A lower bound worked in full for BiH₂⁺ with Bi–H1 at 2.6 Å, (4e, 4o)

The model geometry is C2v, with these bond lengths in Å: each Bi–H 1.79. Angle: H1–Bi–H2 89°. From there Bi–H1 is set to 2.6 Å, the pieces moving rigidly. H is the Coulomb Hamiltonian of 4 electrons in the 4 natural orbitals of a ¹A′ CASSCF/def2-SVP (core potential on Bi) solution, with 10 inner orbitals (7 a′, 3 a″) kept full.

Orbitals (Cs labels; main atomic weights):
1 (a′): on Bi; Bi 6s 78%, Bi 6p 15%
2 (a′): σ(Bi–H1); Bi 6p 54%, H1 1s 45%
3 (a′): σ*(Bi–H1); H1 1s 53%, Bi 6p 45%
4 (a″): Bi 6pπ

With E_pq = Σ_σ a†_pσ a_qσ, and leaving out the constant energy of the nuclei and inner orbitals, H = Σ h_pq E_pq + ½ Σ (pq|rs)(E_pq E_rs − δ_qr E_ps). The integrals below, rounded to whole millihartrees (mEh), define this finite model, whose lower bounds say nothing about the continuum. Those not related to them by permutation symmetry are zero.
h₁₁ = −1817, h₂₂ = −1423, h₃₃ = −1283, h₄₄ = −1380, h₁₂ = −22, h₁₃ = −51, h₂₃ = −53
(11|11) = 423, (22|22) = 359, (33|33) = 382, (44|44) = 419, (11|22) = 272, (11|33) = 279, (11|44) = 403, (22|33) = 363, (22|44) = 257, (33|44) = 264
(12|12) = 35, (13|13) = 32, (14|14) = 96, (23|23) = 142, (24|24) = 11, (34|34) = 12
(11|12) = −16, (11|13) = 15, (11|23) = 73, (12|13) = 28, (12|22) = 27, (12|23) = −30, (12|33) = 23, (12|44) = −21, (13|22) = 8, (13|23) = 2, (13|33) = 6, (13|44) = 9, (14|24) = −13, (14|34) = 3, (22|23) = −72, (23|33) = −83, (23|44) = 72, (24|34) = 10

Enclose its lowest singlet energy E by a trial state and a certificate short enough to check.

Energy bounds are rounded outwards (lower ones down, upper ones up), and floors on eigenvalues and the certificate's constant are rounded down. Gaps come from the printed energies.

The determinant Φ with occupations |2200⟩ has E₀ = 2h₁₁ + 2h₂₂ + (11|11) + (22|22) + 4(11|22) − 2(12|12) = −4680. These orthogonal functions have its spin:
E₃₂²Φ/2, with coupling to Φ (23|23) = 142, lies −2h₂₂ + 2h₃₃ − (22|22) + (33|33) − 4(11|22) + 4(11|33) + 2(12|12) − 2(13|13) = 337 above it
E₄₁²Φ/2, with coupling to Φ (14|14) = 96, lies −2h₁₁ + 2h₄₄ − (11|11) + (44|44) − 4(11|22) + 4(22|44) + 2(12|12) − 2(24|24) = 858 above it
E₃₁²E₄₂²Φ/4, with coupling to Φ 0
On Φ and these, H − E₀ has the lower triangle [0; 142, 337; 96, 0, 858; 0, 96, 142, 1187]. The coefficients 1, −0.37, −0.11, 0.04 give E ≤ −4680 − 71.8749/1.1506 ≤ −4742.46. Full CI, which is numerically exact, gives E ≤ −4743.504, so the correlation energy E₀ − E is 63.504 mEh.

On 4 electrons, H is a sum over pairs of K = (h + h′)/3 + v, where h and h′ act on the pair's two electrons and v is their repulsion. A singlet has on average 3 singlet and 3 triplet pairs. Each costs at least K's lowest eigenvalue for its spin (the D condition). The normalized pair 11 has 2×(−1817)/3 + 423 = −788.3, and 12 has (−1817 − 1423)/3 + 272 ± 35. Here are K's blocks, as rounded lower triangles, each with a floor on its eigenvalues that was proved by exact elimination.
Singlet 11, 12, 13, 22, 23, 33, 44: [−788.3; −33.0, −773.0; −2.8, 83.3, −722.3; 35.0, 27.8, −42.4, −589.7; 39.6, −39.0, 17.7, −126.8, −397.0; 32.0, 2.8, −15.6, 142.0, −142.4, −473.3; 96.0, −18.4, 4.2, 11.0, 14.1, 12.0, −501.0] ≥ −860.7
Singlet 14, 24, 34: [−566.7; −41.3, −666.3; −5.0, 64.3, −611.7] ≥ −715.9
Triplet 12, 13, 23: [−843.0; 27.3, −786.3; −21.0, 13.7, −681.0] ≥ −857.5
Triplet 14, 24, 34: [−758.7; −15.3, −688.3; −11.0, 44.3, −635.7] ≥ −762.0
So E ≥ −3×860.7 − 3×857.5 = −5154.6, a gap of 647% of the correlation energy.

Holes give the Q condition. The full shell has the Fock elements F₁₁ = −1817 + 423 + 2×272 − 35 + 2×279 − 32 + 2×403 − 96 = 351, F₂₂ = −1423 + 359 + 2×272 − 35 + 2×363 − 142 + 2×257 − 11 = 532, F₃₃ = −1283 + 382 + 2×279 − 32 + 2×363 − 142 + 2×264 − 12 = 725, F₄₄ = −1380 + 419 + 2×403 − 96 + 2×257 − 11 + 2×264 − 12 = 768, F₁₂ = 4, F₁₃ = 31 and F₂₃ = 44, and the energy tr(h + F) = −3527. Its 4 holes have −F for h and the same repulsion, and form 3 singlet and 3 triplet pairs.
Singlet 11, 12, 13, 22, 23, 33, 44: [189.0; −24.5, 12.7; 6.6, 86.3, −47.7; 35.0, 36.3, −42.4, 4.3; 39.6, −32.3, 23.7, −122.6, 86.0; 32.0, 2.8, −6.1, 142.0, −138.1, −101.3; 96.0, −18.4, 4.2, 11.0, 14.1, 12.0, −93.0] ≥ −218.0
Singlet 14, 24, 34: [126.0; −35.3, −165.3; 1.7, 67.3, −221.7] ≥ −267.7
Triplet 12, 13, 23: [−57.3; 30.3, −111.7; −27.7, 19.7, −198.0] ≥ −210.0
Triplet 14, 24, 34: [−66.0; −9.3, −187.3; −4.3, 47.3, −245.7] ≥ −272.2
So E ≥ −3527 − 3×267.7 − 3×272.2 = −5146.7, a gap of 635%.

Subtracting squares first does better. Let γ_pq = ⟨E_pq⟩ and Γ_pq,rs = Σ_στ ⟨a†_pσ a†_qτ a_sτ a_rσ⟩ = Γ_qp,sr = Γ_rs,pq in a real state, so that ⟨H⟩ = Σ h_pq γ_pq + ½ Σ (pr|qs) Γ_pq,rs. ‖B‖² is ⟨B†B⟩ summed over any spin components, P†_pq = a†_p↑a†_q↓ + a†_q↑a†_p↓ (one term if p = q), and σ_pq = a†_p σ a_q with Pauli's matrices.
s₁ = ‖P†₂₂ − 0.49P†₂₃ + 0.36P†₃₃‖² = 1.6098 − 1.2401γ₂₂ − 0.3697γ₃₃ + 1.3328γ₂₃ + 0.5Γ₂₂,₂₂ + 0.2401Γ₂₃,₂₃ + 0.2401Γ₂₃,₃₂ + 0.0648Γ₃₃,₃₃ − 0.98Γ₂₂,₂₃ + 0.36Γ₂₂,₃₃ − 0.3528Γ₂₃,₃₃
s₂ = ‖σ₁₁ − 0.12σ₁₂‖² = 3γ₁₁ + 0.0432γ₂₂ − 0.72γ₁₂ − 3Γ₁₁,₁₁ − 0.0288Γ₁₂,₁₂ − 0.0144Γ₁₂,₂₁ + 0.72Γ₁₁,₁₂
s₃ = ‖P†₁₁ − 0.26P†₁₂ + 0.16P†₄₄ + 0.14P†₂₃‖² = 1.2 − 1.0676γ₁₁ − 0.0872γ₂₂ − 0.0196γ₃₃ − 0.0256γ₄₄ + 0.52γ₁₂ + 0.0728γ₁₃ + 0.5Γ₁₁,₁₁ + 0.0676Γ₁₂,₁₂ + 0.0676Γ₁₂,₂₁ + 0.0196Γ₂₃,₂₃ + 0.0196Γ₂₃,₃₂ + 0.0128Γ₄₄,₄₄ − 0.52Γ₁₁,₁₂ + 0.28Γ₁₁,₂₃ + 0.16Γ₁₁,₄₄ − 0.0728Γ₁₂,₂₃ − 0.0728Γ₁₂,₃₂ − 0.0832Γ₁₂,₄₄ + 0.0448Γ₂₃,₄₄
s₄ = ‖P†₁₁ + 0.14P†₄₄ + 0.08P†₃₃ + 0.07P†₂₂‖² = 1.0309 − γ₁₁ − 0.0049γ₂₂ − 0.0064γ₃₃ − 0.0196γ₄₄ + 0.5Γ₁₁,₁₁ + 0.00245Γ₂₂,₂₂ + 0.0032Γ₃₃,₃₃ + 0.0098Γ₄₄,₄₄ + 0.07Γ₁₁,₂₂ + 0.08Γ₁₁,₃₃ + 0.14Γ₁₁,₄₄ + 0.0056Γ₂₂,₃₃ + 0.0098Γ₂₂,₄₄ + 0.0112Γ₃₃,₄₄
s₅ = ‖σ₁₃ + 0.64σ₂₂ − 0.35σ₁₂‖² = 1.5963γ₂₂ + 3γ₃₃ − 2.1γ₂₃ − 0.245Γ₁₂,₁₂ − 0.1225Γ₁₂,₂₁ − 2Γ₁₃,₁₃ − Γ₁₃,₃₁ − 1.2288Γ₂₂,₂₂ + 1.4Γ₁₂,₁₃ + 1.344Γ₁₂,₂₂ − 2.56Γ₁₂,₂₃ + 0.7Γ₁₂,₃₁ − 1.28Γ₁₂,₃₂
s₆ = ‖P†₂₂ − 0.75P†₁₃ + 0.46P†₁₁ + 0.41P†₃₃‖² = 2.5047 − 0.7741γ₁₁ − γ₂₂ − 0.7306γ₃₃ + 1.305γ₁₃ + 0.1058Γ₁₁,₁₁ + 0.5625Γ₁₃,₁₃ + 0.5625Γ₁₃,₃₁ + 0.5Γ₂₂,₂₂ + 0.08405Γ₃₃,₃₃ − 0.69Γ₁₁,₁₃ + 0.46Γ₁₁,₂₂ + 0.1886Γ₁₁,₃₃ − 1.5Γ₁₃,₂₂ − 0.615Γ₁₃,₃₃ + 0.41Γ₂₂,₃₃
s₇ = ‖E₁₃ + 0.95E₁₂ − 0.3E₄₄‖² = 0.9025γ₂₂ + γ₃₃ + 0.09γ₄₄ + 1.9γ₂₃ + 0.9025Γ₁₂,₂₁ + Γ₁₃,₃₁ + 0.09Γ₄₄,₄₄ + 1.9Γ₁₂,₃₁ − 0.57Γ₁₄,₂₄ − 0.6Γ₁₄,₃₄
s₈ = ‖E₁₄ + 0.21E₃₄ + 0.14E₄₁‖² = 0.0196γ₁₁ + 1.0441γ₄₄ + 1.0196Γ₁₄,₄₁ + 0.0441Γ₃₄,₄₃ + 0.28Γ₁₁,₄₄ + 0.0588Γ₁₃,₄₄ + 0.42Γ₁₄,₄₃
s₉ = ‖σ₁₂ + 0.6σ₂₂ − 0.03σ₁₃‖² = 4.08γ₂₂ + 0.0027γ₃₃ − 0.18γ₂₃ − 2Γ₁₂,₁₂ − Γ₁₂,₂₁ − 0.0018Γ₁₃,₁₃ − 0.0009Γ₁₃,₃₁ − 1.08Γ₂₂,₂₂ + 0.12Γ₁₂,₁₃ − 3.6Γ₁₂,₂₂ + 0.072Γ₁₂,₂₃ + 0.06Γ₁₂,₃₁ + 0.036Γ₁₂,₃₂

In ⟨H⟩ − 192.4s₁ − 69.4s₂ − 229s₃ − 216s₄ − 14.8s₅ − 35s₆ − 24s₇ − 69s₈ − 1.3s₉, these coefficients change:
constant: −1.6098×192.4 − 1.2×229 − 1.0309×216 − 2.5047×35 ≥ −894.87
γ₁₁: −1817 − 3×69.4 + 1.0676×229 + 216 + 0.7741×35 − 0.0196×69 ≈ −1538.98
γ₂₂: −1423 + 1.2401×192.4 − 0.0432×69.4 + 0.0872×229 + 0.0049×216 − 1.5963×14.8 + 35 − 0.9025×24 − 4.08×1.3 ≈ −1181.96
γ₃₃: −1283 + 0.3697×192.4 + 0.0196×229 + 0.0064×216 − 3×14.8 + 0.7306×35 − 24 − 0.0027×1.3 ≈ −1248.83
γ₄₄: −1380 + 0.0256×229 + 0.0196×216 − 0.09×24 − 1.0441×69 ≈ −1444.11
γ₁₂: −44 + 0.72×69.4 − 0.52×229 ≈ −113.11
γ₁₃: −102 − 0.0728×229 − 1.305×35 ≈ −164.35
γ₂₃: −106 − 1.3328×192.4 + 2.1×14.8 − 1.9×24 + 0.18×1.3 ≈ −376.72
Γ₁₁,₁₁: 211.5 + 3×69.4 − 0.5×229 − 0.5×216 − 0.1058×35 ≈ 193.5
Γ₁₂,₁₂: 272 + 0.0288×69.4 − 0.0676×229 + 0.245×14.8 + 2×1.3 ≈ 264.74
Γ₁₂,₂₁: 35 + 0.0144×69.4 − 0.0676×229 + 0.1225×14.8 − 0.9025×24 + 1.3 ≈ 1.97
Γ₁₃,₁₃: 279 + 2×14.8 − 0.5625×35 + 0.0018×1.3 ≈ 288.91
Γ₁₃,₃₁: 32 + 14.8 − 0.5625×35 − 24 + 0.0009×1.3 ≈ 3.11
Γ₁₄,₄₁: 96 − 1.0196×69 ≈ 25.65
Γ₂₂,₂₂: 179.5 − 0.5×192.4 − 0.00245×216 + 1.2288×14.8 − 0.5×35 + 1.08×1.3 ≈ 84.86
Γ₂₃,₂₃: 363 − 0.2401×192.4 − 0.0196×229 ≈ 312.32
Γ₂₃,₃₂: 142 − 0.2401×192.4 − 0.0196×229 ≈ 91.32
Γ₃₃,₃₃: 191 − 0.0648×192.4 − 0.0032×216 − 0.08405×35 ≈ 174.9
Γ₃₄,₄₃: 12 − 0.0441×69 ≈ 8.96
Γ₄₄,₄₄: 209.5 − 0.0128×229 − 0.0098×216 − 0.09×24 ≈ 202.29
Γ₁₁,₁₂: −32 − 0.72×69.4 + 0.52×229 ≈ 37.11
Γ₁₁,₁₃: 30 + 0.69×35 = 54.15
Γ₁₁,₂₂: 35 − 0.07×216 − 0.46×35 = 3.78
Γ₁₁,₂₃: 56 − 0.28×229 = −8.12
Γ₁₁,₃₃: 32 − 0.08×216 − 0.1886×35 ≈ 8.12
Γ₁₁,₄₄: 96 − 0.16×229 − 0.14×216 − 0.28×69 = 9.8
Γ₁₂,₁₃: 146 − 1.4×14.8 − 0.12×1.3 ≈ 125.12
Γ₁₂,₂₂: 54 − 1.344×14.8 + 3.6×1.3 ≈ 38.79
Γ₁₂,₂₃: −60 + 0.0728×229 + 2.56×14.8 − 0.072×1.3 ≈ −5.53
Γ₁₂,₃₁: 56 − 0.7×14.8 − 1.9×24 − 0.06×1.3 ≈ −0.04
Γ₁₂,₃₂: 16 + 0.0728×229 + 1.28×14.8 − 0.036×1.3 ≈ 51.57
Γ₁₂,₄₄: −26 + 0.0832×229 ≈ −6.95
Γ₁₃,₂₂: −60 + 1.5×35 = −7.5
Γ₁₃,₃₃: 12 + 0.615×35 ≈ 33.53
Γ₁₃,₄₄: 6 − 0.0588×69 ≈ 1.94
Γ₁₄,₂₄: −42 + 0.57×24 = −28.32
Γ₁₄,₃₄: 18 + 0.6×24 = 32.4
Γ₁₄,₄₃: 6 − 0.42×69 = −22.98
Γ₂₂,₂₃: −144 + 0.98×192.4 ≈ 44.55
Γ₂₂,₃₃: 142 − 0.36×192.4 − 0.0056×216 − 0.41×35 ≈ 57.18
Γ₂₂,₄₄: 11 − 0.0098×216 ≈ 8.88
Γ₂₃,₃₃: −166 + 0.3528×192.4 ≈ −98.12
Γ₂₃,₄₄: 20 − 0.0448×229 ≈ 9.74
Γ₃₃,₄₄: 12 − 0.0112×216 ≈ 9.58
Sharing each, unrounded, among its equal moments gives new integrals, and a new K.
Singlet 11, 12, 13, 22, 23, 33, 44: [−638.99; −0.42, −640.26; −0.45, −0.24, −637.24; 3.78, 0.77, −5.30, −618.25; −5.74, −4.37, 6.15, −57.29, −406.63; 8.12, 2.83, −15.03, 57.18, −158.18, −482.76; 9.80, −4.91, 1.37, 8.88, 6.89, 9.58, −558.15] ≥ −640.66
Singlet 14, 24, 34: [−565.71; −46.01, −607.36; −22.68, 19.21, −624.69] ≥ −639.40
Triplet 12, 13, 23: [−644.21; −0.21, −643.47; −1.16, 2.15, −589.27] ≥ −644.28
Triplet 14, 24, 34: [−617.01; −20.01, −629.36; 0.30, −0.79, −642.60] ≥ −644.26
So E ≥ −894.87 − 3×640.66 − 3×644.28 = −4749.69, a gap of 9.7%, and with the short trial state −4749.69 ≤ E ≤ −4742.46.

What each square buys, with the weights optimized afresh each time:
square | E ≥ with those up to it | E ≥ with all but it
s₁ | −5096 | −4917.7
s₂ | −5062 | −5014
s₃ | −4932.8 | −4894.5
s₄ | −4867.9 | −4815.5
s₅ | −4819.0 | −4802.6
s₆ | −4799.2 | −4798.0
s₇ | −4786.9 | −4799.2
s₈ | −4751.7 | −4786.9
s₉ | −4749.4 | −4751.7

A semidefinite program over all squares of aa, a†a† and a†a (DQG) certifies −4743.823 (a gap of 0.50%, in 0.02 s). Adding T1 and T2′, the sums of two squares of cubic operators whose three-electron terms cancel, gives −4743.505 (exact but for rounding).